Is there a gap in a weighted Motzkin chain?

Each site of an infinite chain has the states |0⟩, |u⟩, |d⟩, and H = Σhᵢ, where hᵢ acts on 2 consecutive sites as P₁ + P₂ + P₃, with orthogonal projectors on
P₁: |0u⟩ − 2|u0⟩
P₂: |d0⟩ − 2|0d⟩
P₃: |00⟩ − |ud⟩
Bound Δ, the infimum of the positive spectrum over all finite defects and domain walls between zero-energy states.

All bounds are rounded outwards (lower ones down, upper ones up). The percentage width comes from the printed bounds.

The moves conserve the count N(u) − N(d). Up to period 3, the repeating patterns on which no term acts are u and d.

Upper bounds. H maps a finite defect in such patterns only to other shapes and positions of it, and any positive level among these is at least Δ (z is the Bloch phase per step, tried at ±1). A search of hundreds of defects for low levels gave these examples:
- …uuu 0 uuu… only hops, in steps of 1. On it 5H = 5 − 2z − 2z⁻¹. At z = 1 this is 1/5.
- …ddd 0d0du0 uuu… reaches more than 1000 shapes. Keeping 3, 10, 40, 200, 1000 of them, always adding the narrowest neighbour (widths up to 6, 6, 6, 8, 12), and minimizing ⟨H²⟩/⟨H⟩, which ignores zero modes, gives Δ ≤ 2.11, 0.943, 0.251, 0.164, 0.151.

On 3 sites, h₁+h₂ splits the strings on which it acts into connected classes:
000 0ud u0d ud0: [[10,−5,0,−5], [−5,7,−4,0], [0,−4,16,−4], [−5,0,−4,7]]/10, eigenvalues 0, 7/10, 13/10, 2
00u 0u0 u00 uud udu (and 1 more with this spectrum): [[7,−4,0,0,−5], [−4,10,−4,0,0], [0,−4,13,−5,0], [0,0,−5,5,0], [−5,0,0,0,5]]/10, characteristic polynomial x(50x⁴ − 200x³ + 267x² − 134x + 19), eigenvalues 0, 0.230, 0.740, 1.26, 1.77
0uu u0u uu0 (and 1 more with this spectrum): [[1,−2,0], [−2,5,−2], [0,−2,4]]/5, eigenvalues 0, 3/5, 7/5
0du d0u du0: [[4,−2,0], [−2,2,−2], [0,−2,4]]/5, eigenvalues 0, 4/5, 6/5

Lower bounds. Let εₘ be the least nonzero level of m consecutive terms with open ends. Terms more than 1 apart commute, so their products are ≥ 0, and ‖h‖ ≤ 1. Squaring the block and adding its translates, as Knabe did, then gives Δ ≥ (mεₘ − 1)/(m − 1), which no length below makes positive. Gosset and Mozgunov's weights j(m + 1 − j) on the terms give (28/27)(ε₆ − 3/28) at m = 6. More flexibly, a semidefinite program makes Σᵢⱼhᵢhⱼ/(m − |i − j|) − γΣhᵢ/m + Y⊗1 − 1⊗Y ≥ 0 on the block, where Y acts on the excited states of m − 1 terms, within each class of strings that they connect. Over all translates Y cancels and only distant products are missing, so H² ≥ γH and Δ ≥ γ.
m | largest matrix | εₘ ≥ | in the class of | Gosset–Mozgunov | unknowns in Y | γ | seconds
2 | 5 | 0.2302 | 00u | none | 3 | fails (≈ −0.48) | 0.01
3 | 12 | 0.1546 | 000u | none | 35 | 0.0327 | 0.04
4 | 30 | 0.1316 | 0000u | none | 300 | 0.0799 | 0.1
5 | 76 | 0.1169 | 00000u | none | 2394 | 0.0816 | 4
6 | 196 | 0.1083 | 000000u | 0.0012 | – | not run | 0.2

What mattered at m = 4. Each version of that inequality is limited by a worst block state (uncertified), whose products at distance 0, 1, … add up to about the best γ, in units of its energy. With Y = 0 it has 16, 34, 34, 16% of its energy on successive terms (averaged over degenerate states), whereas Y forces equal shares.
version | % of its energy in the leading parts of h | products by distance | γ
Y = 0 | P₁: 37, P₂: 37, P₃: 26 | 1.000, −1.209, 0.086, 0.001 | none
no products beyond distance 1 | P₃: 35, P₁: 32, P₂: 32 (100% in all before rounding) | 1.000, −1.113 | none
full | P₁: 39, P₂: 39, P₃: 22 | 1.0000, −0.9912, 0.0706, 0.0006 | 0.0799

So 0.0816 ≤ Δ ≤ 0.151, a width of 46% of the upper bound.